Entropy of a five-state model with exclusions on the square lattice

Each site of the infinite square lattice is in one of the states a, b, c, d, e. Nearest neighbours must form one of the pairs aa, ab, ac, bb, cd, de, ee, in either order. All allowed configurations have weight 1. Bound κ = lim Z^(1/N), where Z sums these weights on a rectangle of N sites with free boundaries. The entropy per site is ln κ.

Bounds are rounded outwards (lower ones down, upper ones up), and the gaps between them come from the printed numbers.

Let λₙ and μₙ be the growth factors of Z per row on an open strip and on a cylinder, with rows of n sites. Building Z column by column instead uses a matrix S that is symmetric, because the weights are mirror symmetric. Rayleigh's principle for S, with half of a strip as trial vector, gives κ^(n−m) ≥ λₙ/λₘ for odd m < n, and tr Sⁿ gives κⁿ ≤ μₙ for even n (Calkin–Wilf).

Each growth factor is the top eigenvalue of a transfer matrix T. Rows equivalent under spatial symmetry form one class. Entry (i, j) sums the weights of all rows of class j that can follow one of class i. Rows that are forbidden, or that nothing can follow, are left out.

Strip of 1, on a, b, c, d, e: T = [1 1 1 0 0; 1 1 0 0 0; 1 0 0 1 0; 0 0 1 0 1; 0 0 0 1 1] maps (32, 24, 19, 12, 9) to (75, 56, 44, 28, 21), so 44/19 ≤ λ₁ ≤ 75/32. Numerically, λ₁ ≈ 2.3354.
Strip of 2, on aa, ab, ac, bb, cd, de, ee: T = [1 2 2 1 0 0 0; 1 2 1 1 0 0 0; 1 1 1 0 1 0 0; 1 2 0 1 0 0 0; 0 0 1 0 1 1 0; 0 0 0 0 1 1 1; 0 0 0 0 0 2 1] maps (201, 177, 113, 152, 34, 11, 6) to (933, 820, 525, 707, 158, 51, 28), so 820/177 ≤ λ₂ ≤ 28/6. Numerically, λ₂ ≈ 4.6403. Closing it changes nothing, so μ₂ = λ₂.
Strip of 3, on aaa, aab, aac, aba, abb, aca, acd, bab, bac, bbb, cac, cdc, cde, dcd, ded, dee, ede, eee: T = [1 2 2 1 2 1 0 1 2 1 1 0 0 0 0 0 0 0; 1 2 1 1 2 1 0 1 1 1 0 0 0 0 0 0 0 0; 1 1 1 1 1 1 1 0 0 0 0 0 0 0 0 0 0 0; 1 2 2 1 2 0 0 1 2 1 1 0 0 0 0 0 0 0; 1 2 1 1 2 0 0 1 1 1 0 0 0 0 0 0 0 0; 1 2 2 0 0 0 0 1 2 0 1 1 0 0 0 0 0 0; 0 0 1 0 0 0 0 0 1 0 1 1 1 0 0 0 0 0; 1 2 0 1 2 1 0 1 0 1 0 0 0 0 0 0 0 0; 1 1 0 1 1 1 1 0 0 0 0 0 0 0 0 0 0 0; 1 2 0 1 2 0 0 1 0 1 0 0 0 0 0 0 0 0; 1 0 0 1 0 1 2 0 0 0 0 0 0 1 0 0 0 0; 0 0 0 0 0 1 2 0 0 0 0 0 0 1 1 0 0 0; 0 0 0 0 0 0 1 0 0 0 0 0 0 1 1 1 0 0; 0 0 0 0 0 0 0 0 0 0 1 1 2 0 0 0 1 0; 0 0 0 0 0 0 0 0 0 0 0 1 2 0 0 0 1 1; 0 0 0 0 0 0 0 0 0 0 0 0 1 0 0 1 1 1; 0 0 0 0 0 0 0 0 0 0 0 0 0 1 1 2 0 1; 0 0 0 0 0 0 0 0 0 0 0 0 0 0 1 2 1 1], so λ₃ ≈ 9.5892.
Cylinder of 3, on aaa, aab, aac, abb, bbb, dee, eee: T = [1 3 3 3 1 0 0; 1 3 2 3 1 0 0; 1 2 2 1 0 0 0; 1 3 1 3 1 0 0; 1 3 0 3 1 0 0; 0 0 0 0 0 2 1; 0 0 0 0 0 3 1] has the characteristic factor x² − 8x − 8, so μ₃ = 4 + 2√6 ≈ 8.8990.
Cylinder of 4, on aaaa, aaab, aaac, aabb, abab, abac, abbb, acac, acdc, bbbb, cdcd, cded, dede, deee, eeee: T = [1 4 4 4 2 4 4 2 0 1 0 0 0 0 0; 1 4 3 4 2 3 4 1 0 1 0 0 0 0 0; 1 3 3 2 1 2 1 1 1 0 0 0 0 0 0; 1 4 2 4 2 2 4 0 0 1 0 0 0 0 0; 1 4 2 4 2 2 4 1 0 1 0 0 0 0 0; 1 3 2 2 1 2 1 1 1 0 0 0 0 0 0; 1 4 1 4 2 1 4 0 0 1 0 0 0 0 0; 1 2 2 0 1 2 0 1 2 0 1 0 0 0 0; 0 0 1 0 0 1 0 1 2 0 1 1 0 0 0; 1 4 0 4 2 0 4 0 0 1 0 0 0 0 0; 0 0 0 0 0 0 0 1 2 0 1 2 1 0 0; 0 0 0 0 0 0 0 0 1 0 1 2 1 1 0; 0 0 0 0 0 0 0 0 0 0 1 2 1 2 1; 0 0 0 0 0 0 0 0 0 0 0 1 1 3 1; 0 0 0 0 0 0 0 0 0 0 0 0 2 4 1], so μ₄ ≈ 18.686.

Each eigenvalue lies between a Rayleigh quotient and the largest ratio (Tv)ᵢ/vᵢ of a positive vector (Collatz–Wielandt), and what follows uses those enclosures unrounded, or the exact values. The table takes the best m, and gives the least gap so far in ln κ over the entropy, Δ ≈ 0.731 per site. The time at n = 5 includes finding μ₅.
n | m | κ ≥ | κ ≤ | gap/Δ | time
2 | 1 | 1.9869 | 2.1542 | 11% | <0.01 s
3 | 1 | 2.0263 | – | 8.4% | <0.01 s
4 | 3 | 2.0741 | 2.0792 | 0.34% | 0.02 s
5 | 3 | 2.0750 | – | 0.28% | 0.07 s
6 | 5 | 2.07639 | 2.07668 | 0.019% | 0.6 s
7 | 5 | 2.07645 | – | 0.015% | 0.6 s
8 | 7 | 2.076528 | 2.076549 | 0.0014% | 16 s

Parity matters here: μ₃^(1/3) = 2.0723 is below κ. The trial vector may also weight the states a, b, c, d, e along each side of the strip: (5, 5, 3, 1, 1) lifts √(λ₃/λ₁) from 2.0263 to 2.0753, and (3, 3, 2, 1, 0) lifts √(λ₅/λ₃) from 2.075098 to 2.076521.

Altogether 0.7306972 ≤ ln κ ≤ 0.7307074. With activities exp(∓0.01) for state a, μ₈ gives κ ≤ 2.065145 and κ ≤ 2.088070. By convexity, with κ ≥ 2.076528, its share ρ of the sites obeys 0.5496 ≤ ρ ≤ 0.5543.